Lower bounds from smaller clusters, for charges (−2, −1, +1, −1, +2) of masses (5, 3, 2, 2, 1)

Five point charges move in continuous three-dimensional space, with H = Σ pᵢ²/2mᵢ + Σᵢ<ⱼ qᵢqⱼ/rᵢⱼ and ħ = 1. Particles 1 to 5 have charges −2, −1, +1, −1, +2 and masses 5, 3, 2, 2, 1. E is the bottom of the spectrum, at zero total momentum. Labels such as 13 name groups of particles. Bound E by splitting H.

Bounds are rounded outwards (lower ones down, upper ones up), with each ν in the sums over pairs rounded down. Gaps, and percentages of them, come from the printed numbers.

If H is split into pieces, E is at least the sum of their ground energies. An attraction −g/r with kinetic energy νk²/2, where the momentum k is conjugate to the separation, has the ground energy −g²/(2ν). An isolated pair has ν = 1/mᵢ + 1/mⱼ:
attracting pairs | g | ν | energy alone
13 | 2 | 0.7 | −20/7
15 | 4 | 1.2 | −20/3
23 | 1 | 5/6 | −0.6
25 | 2 | 4/3 | −1.5
34 | 1 | 1 | −0.5
45 | 2 | 1.5 | −4/3

Drop the repulsions (12, 14, 24, 35) and divide each particle's kinetic energy equally among its attractions. Rounded down, the pairs get ν₁₃ = 4/15; ν₁₅ = 13/30; ν₂₃ = 1/3; ν₂₅ = 0.5; ν₃₄ = 5/12; ν₄₅ = 7/12, so E ≥ −½[4/(4/15) + 16/(13/30) + 1/(1/3) + 4/0.5 + 1/(5/12) + 4/(7/12)] ≥ −36.091. Better, particle 1 gives 0.45 to 13 and 0.55 to 15; 2 gives 0.35 to 23 and 0.65 to 25; 3 gives 0.67 to 13, 0.19 to 23 and 0.14 to 34; 4 gives 0.28 to 34 and 0.72 to 45; 5 gives 0.74 to 15, 0.2 to 25 and 0.06 to 45. Then ν₁₃ = 0.425; ν₁₅ = 0.85; ν₂₃ = 0.2116; ν₂₅ = 5/12; ν₃₄ = 0.21; ν₄₅ = 0.42, and E ≥ −½[4/0.425 + 16/0.85 + 1/0.2116 + 4/(5/12) + 1/0.21 + 4/0.42] ≥ −28.424.

At zero total momentum p₁ can be eliminated, and any combination Σcₙpₙ with cⱼ − cᵢ = 1 (and c₁ = 0) is conjugate to the separation of i and j. A semidefinite program picks
k₁₃ = 0.326p₂ + p₃ + 0.327p₄ + 0.156p₅, ν₁₃ = 0.545
k₁₅ = 0.32p₂ + 0.18p₃ + 0.322p₄ + p₅, ν₁₅ = 1.013
k₂₃ = −0.572p₂ + 0.428p₃ − 0.008p₄ − 0.076p₅, ν₂₃ = 0.342
k₂₅ = −0.618p₂ − 0.11p₃ − 0.04p₄ + 0.382p₅, ν₂₅ = 0.676
k₃₄ = 0.007p₂ − 0.341p₃ + 0.659p₄ + 0.062p₅, ν₃₄ = 0.382
k₄₅ = −0.033p₂ − 0.088p₃ − 0.697p₄ + 0.303p₅, ν₄₅ = 0.758
To three decimals, Σνk² is 0.533p₂² + 0.699p₃² + 0.699p₄² + 1.198p₅² + 0.399p₂·p₃ + 0.4p₂·p₄ + 0.399p₂·p₅ + 0.399p₃·p₄ + 0.399p₃·p₅ + 0.399p₄·p₅, and twice the kinetic energy is 0.533p₂² + 0.7p₃² + 0.7p₄² + 1.2p₅² + 0.4p₂·p₃ + 0.4p₂·p₄ + 0.4p₂·p₅ + 0.4p₃·p₄ + 0.4p₃·p₅ + 0.4p₄·p₅. Unrounded, the latter minus the former is positive semidefinite. So E ≥ −½[4/0.545 + 16/1.013 + 1/0.342 + 4/0.676 + 1/0.382 + 4/0.758] ≥ −19.936.

A triple can also keep part of a repulsion. Each takes a positive part of the kinetic form, which fixes its three ν (rounded here, with their shares of the isolated values; the rest of each is spent in triples that lack that pair). Its energy is at least inf (hφ)/φ for its Hamiltonian h and any φ > 0 (Barta). Here log φ is a polynomial of 255 terms in compactified distances, and Bernstein expansions verify the infimum. With optimized shares:
135: potential −1.82/r₁₃ − 1.64/r₁₅ + 1.9/r₃₅, with ν₁₃ = 0.5381 (77%), ν₁₅ = 0.4369 (36%), ν₃₅ = 0.3597 (24%). Its pair 15 alone would have −3.078, and the triple is above −3.1158.
235: potential −0.1/r₂₃ − 0.08/r₂₅ + 0.1/r₃₅, with ν₂₃ = 0.06390 (7.7%), ν₂₅ = 0.04790 (3.6%), ν₃₅ = 0.00126 (0.084%). Its pair 23 alone would have −0.0782, and the triple is above −0.0791.
123: potential −0.1/r₁₃ − 0.13/r₂₃ + 0.12/r₁₂, with ν₁₃ = 0.04295 (6.1%), ν₂₃ = 0.06584 (7.9%), ν₁₂ = 0.00705 (1.3%). Its pair 23 alone would have −0.1283, and the triple is above −0.1340.
134: potential −0.08/r₁₃ − 0.13/r₃₄ + 0.14/r₁₄, with ν₁₃ = 0.03059 (4.4%), ν₃₄ = 0.08078 (8.1%), ν₁₄ = 0.01195 (1.7%). Its pair 13 alone would have −0.1046, and the triple is above −0.1051.
234: potential −0.77/r₂₃ − 0.87/r₃₄ + 0.96/r₂₄, with ν₂₃ = 0.4029 (48%), ν₃₄ = 0.5143 (51%), ν₂₄ = 0.0518 (6.2%). Its pair 34 alone would have −0.7359, and the triple is above −0.7429.
125: potential −1.24/r₁₅ − 1.88/r₂₅ + 1.88/r₁₂, with ν₁₅ = 0.3973 (33%), ν₂₅ = 0.8857 (66%), ν₁₂ = 0.1201 (23%). Its pair 25 alone would have −1.995, and the triple is above −2.0145.
145: potential −1.12/r₁₅ − 1.96/r₄₅ + 1.86/r₁₄, with ν₁₅ = 0.3564 (30%), ν₄₅ = 1.0439 (70%), ν₁₄ = 0.2198 (31%). Its pair 45 alone would have −1.840, and the triple is above −1.8547.
245: potential −0.04/r₂₅ − 0.04/r₄₅ + 0.04/r₂₄, with ν₂₅ = 0.02173 (1.6%), ν₄₅ = 0.02184 (1.5%), ν₂₄ = 0.00699 (0.84%). Its pair 25 alone would have −0.0368, and the triple is above −0.0400.
No attraction goes to 345. So E ≥ −3.1158 − 0.0791 − 0.1340 − 0.1051 − 0.7429 − 2.0145 − 1.8547 − 0.0400 ≥ −8.087.

From above, 300 correlated Gaussians give E ≤ −7.274, in ball arithmetic. Relative to that energy:
pieces | E ≥ | gap | seconds
pairs, equal shares | −36.091 | 396% | –
pairs, tuned shares | −28.424 | 291% | –
pairs, mixed momenta | −19.936 | 174% | 0.05
triples | −8.087 | 11% | 140
Thus −8.087 ≤ E ≤ −7.274, from the row for triples. Triples close 94% of the gap that pairs leave.

The rest is uncertified. The triples' own trial energies add up to −8.005, so up to about 10% of their gap comes from bounding them, and the rest from the splitting. With the repulsions dropped, the best triples would give about −19.3. In the Gaussian state the repulsion is 1.09 (12), 0.0156 (14), 0.00778 (24) and 1.17 (35), or 18% of the pairs' gap of 12.662. Each triple's mean in that state exceeds its bound. The last column is the loss, relative to |E|, of the best splitting without that triple and its copies.
triple | mean | excess, over all copies | loss without it
135 | −2.9169 | 0.1989 | 31%
235 | −0.0573 | 0.0218 | under 0.5%
123 | −0.1029 | 0.0311 | under 0.5%
134 | −0.0374 | 0.0677 | under 0.5%
234 | −0.5791 | 0.1638 | 6.9%
125 | −1.8623 | 0.1522 | 34%
145 | −1.7104 | 0.1443 | 29%
245 | −0.0078 | 0.0322 | under 0.5%

The relaxations' optimal ⟨1/r⟩, beside the Gaussian state's:
pairs | coupling | pairs' optimum | triples' optimum | Gaussians
12 | +2 | dropped | 0.65 | 0.546
13 | −2 | 3.67 | 1.9 | 0.697
14 | +2 | dropped | 0.54 | 0.00778
15 | −4 | 3.95 | 2.4 | 3.27
23 | −1 | 2.92 | 1.2 | 1.19
24 | +1 | dropped | 0.33 | 0.00778
25 | −2 | 2.96 | 1.2 | 0.567
34 | −1 | 2.62 | 1.0 | 0.00778
35 | +2 | dropped | 0.60 | 0.587
45 | −2 | 2.64 | 1.0 | 0.00778